The spectral gap from a supersymmetric partner

(a) On the line let W = 2 tanh³x + (1/8) tanh²x + tanh x and H₋ = −d²/dx² + W² − W′. Its gap Δ is the slowest relaxation rate of the diffusion dX = −2W(X)dt + √2·dB. Bound Δ.
(b) As in (a), with W = 2 tanh³x + (1/8) tanh²x + 2 tanh x.
(c) As in (a), with W = 2 tanh³x + (1/8) tanh²x + 6 tanh x.

Bounds are rounded outwards (lower ones down, upper ones up). Percentages come from the rounded numbers as printed.

(a) With Q = d/dx + W, H₋ = Q†Q annihilates the normalizable exp(−∫W). QQ† has the same spectrum without that zero, so Δ is the lowest level of H = QQ† = −d²/dx² + V, with V = W² + W′. Put t = tanh x ∈ (−1, 1), so that t′ = 1 − t² and V = 4t⁶ + t⁵/2 − 127t⁴/64 + 6t² + t/4 + 1, which tends to 529/64 on the left and 625/64 on the right.

The Bakry–Émery bound Δ ≥ inf 2W′ says nothing, as 2W′ = −12t⁴ − t³/2 + 10t² + t/2 + 2 gets down to 0.

For real w(x), integrating ‖ψ′ + wψ‖² by parts gives H = A†A + U, with A = d/dx + w and U = V + w′ − w². As A†A ≥ 0, Δ ≥ inf U, and a number lies under U if the difference can be written with no negative term.

With w = at, U = 4t⁶ + t⁵/2 − 127t⁴/64 + (−a² − a + 6)t² + t/4 + a + 1, and inf U is largest near a = 1.86. For w = 11t/6,
  w′ = 11/6 − 11t²/6 and w² = 121t²/36
  U = 4t⁶ + t⁵/2 − 127t⁴/64 + 29t²/36 + t/4 + 17/6
  U − 14/5 = (15/32)(t + 4/15)² + 4t²(t − 1/2)²(t + 9/16)² + (1/4)t²(t + 9/32)² + 23t²/36864 ≥ 0
so Δ ≥ 14/5 = 2.8.

No orthogonality is needed for an upper bound on the partner. Take ψ = φ = e^(−x/6) (sech x)^(13/6), so that ψ′/φ = −13t/6 − 1/6. Averaging over the normalized φ², (n + 13/3)⟨tⁿ⁺¹⟩ = n⟨tⁿ⁻¹⟩ − (1/3)⟨tⁿ⟩, so ⟨t⟩ = −1/13, ⟨t²⟩ = 5/26, ⟨t⁴⟩ = 218/2717, ⟨t⁵⟩ = −268/13585 and ⟨t⁶⟩ = 1187/27170. Then
  kinetic = ⟨169t²/36 + 13t/18 + 1/36⟩ = 65/72 − 1/18 + 1/36 = 7/8
  potential = ⟨4t⁶ + t⁵/2 − 127t⁴/64 + 6t² + t/4 + 1⟩ = 2374/13585 − 134/13585 − 13843/86944 + 15/13 − 1/52 + 1 = 186085/86944
and Δ ≤ 7/8 + 186085/86944 < 3.016.

So 2.800 ≤ Δ ≤ 3.016, a gap of 7.2% of Δ itself. Numerically (uncertified) Δ ≈ 3.0074. On the same scale the lower bound misses it by 6.9%, and the upper by 0.29%.

(b) Put t = tanh x ∈ (−1, 1), so that t′ = 1 − t² and V = 4t⁶ + t⁵/2 + 129t⁴/64 + t³/4 + 8t² + t/4 + 2, which tends to 961/64 on the left and 1089/64 on the right.

The Bakry–Émery bound Δ ≥ inf 2W′ says nothing, as 2W′ = −12t⁴ − t³/2 + 8t² + t/2 + 4 gets down to 0.

With w = at, U = 4t⁶ + t⁵/2 + 129t⁴/64 + t³/4 + (−a² − a + 8)t² + t/4 + a + 2, and inf U is largest near a = 2.46. For w = 7t/3,
  w′ = 7/3 − 7t²/3 and w² = 49t²/9
  U = 4t⁶ + t⁵/2 + 129t⁴/64 + t³/4 + 2t²/9 + t/4 + 13/3
  U − 17/4 = 4t⁴(t + 1/16)² + (3/16)(t + 2/3)² + 2t²(t + 1/16)² + 31t²/1152 ≥ 0
so Δ ≥ 17/4 = 4.25.

Take ψ = φ = (sech x)^(11/4), so that ψ′/φ = −11t/4. Averaging over the normalized φ², (n + 11/2)⟨tⁿ⁺¹⟩ = n⟨tⁿ⁻¹⟩, so ⟨t⟩ = 0, ⟨t²⟩ = 2/13, ⟨t³⟩ = 0, ⟨t⁴⟩ = 12/221, ⟨t⁵⟩ = 0 and ⟨t⁶⟩ = 40/1547. Then
  kinetic = ⟨121t²/16⟩ = 121/104
  potential = ⟨4t⁶ + t⁵/2 + 129t⁴/64 + t³/4 + 8t² + t/4 + 2⟩ = 160/1547 + 387/3536 + 16/13 + 2 = 85237/24752
and Δ ≤ 121/104 + 85237/24752 < 4.608.

So 4.250 ≤ Δ ≤ 4.608, a gap of 7.8% of Δ itself. Numerically (uncertified) Δ ≈ 4.5969. On the same scale the lower bound misses it by 7.5%, and the upper by 0.24%.

(c) Put t = tanh x ∈ (−1, 1), so that t′ = 1 − t² and V = 4t⁶ + t⁵/2 + 1153t⁴/64 + 5t³/4 + 36t² + t/4 + 6, which tends to 3969/64 on the left and 4225/64 on the right.

The Bakry–Émery bound Δ ≥ inf 2W′ says nothing, as 2W′ = −12t⁴ − t³/2 + t/2 + 12 gets down to 0.

With w = at, U = 4t⁶ + t⁵/2 + 1153t⁴/64 + 5t³/4 + (−a² − a + 36)t² + t/4 + a + 6, and inf U is largest near a = 5.68. For w = 17t/3,
  w′ = 17/3 − 17t²/3 and w² = 289t²/9
  U = 4t⁶ + t⁵/2 + 1153t⁴/64 + 5t³/4 − 16t²/9 + t/4 + 35/3
  U − 173/15 = 4t⁴(t + 1/16)² + 18(t² + 5t/144 − 1/16)² + (173/384)(t + 63/173)² + 17/5190 ≥ 0
so Δ ≥ 173/15 > 11.533.

With w = bt³ + at, U = (4 − b²)t⁶ + t⁵/2 + (−2ab − 3b + 1153/64)t⁴ + 5t³/4 + (−a² − a + 3b + 36)t² + t/4 + a + 6, and inf U is largest near a = 5.74 and b = 1.27. For w = 5t³/4 + 23t/4,
  w′ = −15t⁴/4 − 2t² + 23/4 and w² = 25t⁶/16 + 115t⁴/8 + 529t²/16
  U = 39t⁶/16 + t⁵/2 − 7t⁴/64 + 5t³/4 + 15t²/16 + t/4 + 47/4
  U − 5999/512 = (t + 1/2)²[(363/640)(t + 5/11)² + (39/16)t²(t − 31/78)² + 6653t²/24960] + (1/256)(t + 1) ≥ 0
so Δ ≥ 5999/512 > 11.716.

Take ψ = φ = sech⁶x, so that ψ′/φ = −6t. Averaging over the normalized φ², (n + 12)⟨tⁿ⁺¹⟩ = n⟨tⁿ⁻¹⟩, so ⟨t⟩ = 0, ⟨t²⟩ = 1/13, ⟨t³⟩ = 0, ⟨t⁴⟩ = 1/65, ⟨t⁵⟩ = 0 and ⟨t⁶⟩ = 1/221. Then
  kinetic = ⟨36t²⟩ = 36/13
  potential = ⟨4t⁶ + t⁵/2 + 1153t⁴/64 + 5t³/4 + 36t² + t/4 + 6⟩ = 4/221 + 1153/4160 + 36/13 + 6 = 641041/70720
and Δ ≤ 36/13 + 641041/70720 < 11.834.

So 11.716 ≤ Δ ≤ 11.834, a gap of 1.0% of Δ itself. Numerically (uncertified) Δ ≈ 11.8285. On the same scale the lower bounds 11.533 and 11.716 miss it by 2.5% and 0.95%, and the upper by 0.046%.